Lehmann's and Ritz's bounds from two functions for a well between two plateaus

(a) A particle on the line has H = −d²/dx² + V with V = (1/4) tanh³x + 4 tanh²x − (1/2) tanh x (ħ²/2m = 1). E₀ < E₁ < … are its levels. Enclose E₀ and E₁ with 2 × 2 matrices.
(b) As in (a), with V = (1/2) tanh³x + 4 tanh²x − (1/2) tanh x.

Bounds, including those on roots, are rounded outwards (lower ones down, upper ones up). Percentage gaps come from the rounded numbers as printed.

(a) Put t = tanh x ∈ (−1, 1), so that t′ = 1 − t² and V = t³/4 + 4t² − t/2, which tends to 17/4 on the left and 15/4 on the right.

Let E₂ mean the edge of the continuum if there is no third level. The Rosen–Morse potential V₀ = 6t² has levels eₙ = 6 − (2 − n)² while 2 − n > 0, and a continuum from 6. Since
  V − V₀ + 9/4 = t³/4 − 2t² − t/2 + 9/4 = (1 − t)[(t + 1)(2 − t/4) + 1/4] ≥ 0
min–max gives E₂ ≥ 6 − 9/4 = 15/4.

Put K = H − 15/4, and take χ₁ = φ = e^(x/2) (sech x)^(3/4) and χ₂ = tφ. Then Kχ₁ = (t³/4 + 43t²/16 + t/4 − 13/4)φ and Kχ₂ = (t⁴/4 − 13t³/16 + 5t²/4 + t/4 − 1)φ. Averaging over the normalized φ², (n + 3/2)⟨tⁿ⁺¹⟩ = n⟨tⁿ⁻¹⟩ + ⟨tⁿ⟩, so ⟨t⟩ = 2/3, ⟨t²⟩ = 2/3, ⟨t³⟩ = 4/7, ⟨t⁴⟩ = 4/7, ⟨t⁵⟩ = 40/77, ⟨t⁶⟩ = 40/77, ⟨t⁷⟩ = 16/33 and ⟨t⁸⟩ = 16/33. Then
  A₁₁ = (χ₁, Kχ₁) = ⟨t³/4 + 43t²/16 + t/4 − 13/4⟩ = 1/7 + 43/24 + 1/6 − 13/4 = −193/168
  A₁₂ = (χ₁, Kχ₂) = ⟨t⁴/4 − 13t³/16 + 5t²/4 + t/4 − 1⟩ = 1/7 − 13/28 + 5/6 + 1/6 − 1 = −9/28
  A₂₂ = (χ₂, Kχ₂) = ⟨t⁵/4 − 13t⁴/16 + 5t³/4 + t²/4 − t⟩ = 10/77 − 13/28 + 5/7 + 1/6 − 2/3 = −37/308
  B₁₁ = (Kχ₁, Kχ₁) = ⟨t⁶/16 + 43t⁵/32 + 1881t⁴/256 − 9t³/32 − 557t²/32 − 13t/8 + 169/16⟩ = 5/154 + 215/308 + 1881/448 − 9/56 − 557/48 − 13/12 + 169/16 = 1861/704
  B₁₂ = (Kχ₁, Kχ₂) = ⟨t⁷/16 + 15t⁶/32 − 463t⁵/256 + 77t⁴/32 + 27t³/8 − 107t²/16 − 17t/16 + 13/4⟩ = 1/33 + 75/308 − 2315/2464 + 11/8 + 27/14 − 107/24 − 17/24 + 13/4 = 1777/2464
  B₂₂ = (Kχ₂, Kχ₂) = ⟨t⁸/16 − 13t⁷/32 + 329t⁶/256 − 61t⁵/32 + 21t⁴/32 + 9t³/4 − 39t²/16 − t/2 + 1⟩ = 1/33 − 13/66 + 235/352 − 305/308 + 3/8 + 9/7 − 13/8 − 1/3 + 1 = 75/352
and the overlaps are S = [[1, 2/3], [2/3, 2/3]]. A is negative definite, with determinant 1795/51744.

Write E = 15/4 − s. Ritz's det(A + sS) = 0 is 34496s² − 71008s + 5385 = 0, with roots of at least 1.97 and 0.07. Lehmann's det(B + sA) = 0 is 1263680s² − 3595968s + 1571151 = 0, with roots of at most 2.31 and 0.54. The latter is Ritz's method for 1/K on the vectors Kχ, and gives lower bounds on E₀ and E₁, since K has no third negative level.

So 1.44 ≤ E₀ ≤ 1.78 and 3.21 ≤ E₁ ≤ 3.68, gaps of 16% and 23% of the numerical spacing. The uncertified numerical values are 1.548 and 3.634.

(b) Put t = tanh x ∈ (−1, 1), so that t′ = 1 − t² and V = t³/2 + 4t² − t/2, which tends to 4 on the left and 4 on the right.

The Rosen–Morse potential V₀ = 6t² has levels eₙ = 6 − (2 − n)² while 2 − n > 0, and a continuum from 6. Since
  V − V₀ + 2 = t³/2 − 2t² − t/2 + 2 = (t + 1)(1 − t)(2 − t/2) ≥ 0
min–max gives E₂ ≥ 6 − 2 = 4.

Put K = H − 4, and take χ₁ = φ = (sech x)^(1/2) and χ₂ = tφ. Then Kχ₁ = (t³/2 + 13t²/4 − t/2 − 7/2)φ and Kχ₂ = (t⁴/2 + t³/4 − t²/2 − t/2)φ. Averaging over the normalized φ², (n + 1)⟨tⁿ⁺¹⟩ = n⟨tⁿ⁻¹⟩, so ⟨t⟩ = 0, ⟨t²⟩ = 1/2, ⟨t³⟩ = 0, ⟨t⁴⟩ = 3/8, ⟨t⁵⟩ = 0, ⟨t⁶⟩ = 5/16, ⟨t⁷⟩ = 0 and ⟨t⁸⟩ = 35/128. Then
  A₁₁ = (χ₁, Kχ₁) = ⟨t³/2 + 13t²/4 − t/2 − 7/2⟩ = 13/8 − 7/2 = −15/8
  A₁₂ = (χ₁, Kχ₂) = ⟨t⁴/2 + t³/4 − t²/2 − t/2⟩ = 3/16 − 1/4 = −1/16
  A₂₂ = (χ₂, Kχ₂) = ⟨t⁵/2 + t⁴/4 − t³/2 − t²/2⟩ = 3/32 − 1/4 = −5/32
  B₁₁ = (Kχ₁, Kχ₁) = ⟨t⁶/4 + 13t⁵/4 + 161t⁴/16 − 27t³/4 − 45t²/2 + 7t/2 + 49/4⟩ = 5/64 + 483/128 − 45/4 + 49/4 = 621/128
  B₁₂ = (Kχ₁, Kχ₂) = ⟨t⁷/4 + 7t⁶/4 + 5t⁵/16 − 15t⁴/4 − 9t³/4 + 2t² + 7t/4⟩ = 35/64 − 45/32 + 1 = 9/64
  B₂₂ = (Kχ₂, Kχ₂) = ⟨t⁸/4 + t⁷/4 − 7t⁶/16 − 3t⁵/4 + t³/2 + t²/4⟩ = 35/512 − 35/256 + 1/8 = 29/512
and the overlaps are S = [[1, 0], [0, 1/2]]. A is negative definite, with determinant 37/128.

Write E = 4 − s. Ritz's det(A + sS) = 0 is 64s² − 140s + 37 = 0, with roots of at least 1.879 and 0.307. Lehmann's det(B + sA) = 0 is 18944s² − 55488s + 16713 = 0, with roots of at most 2.589 and 0.341.

So 1.411 ≤ E₀ ≤ 2.121 and 3.659 ≤ E₁ ≤ 3.693, gaps of 33% and 1.6% of the numerical spacing. The uncertified numerical values are 1.5555 and 3.6866.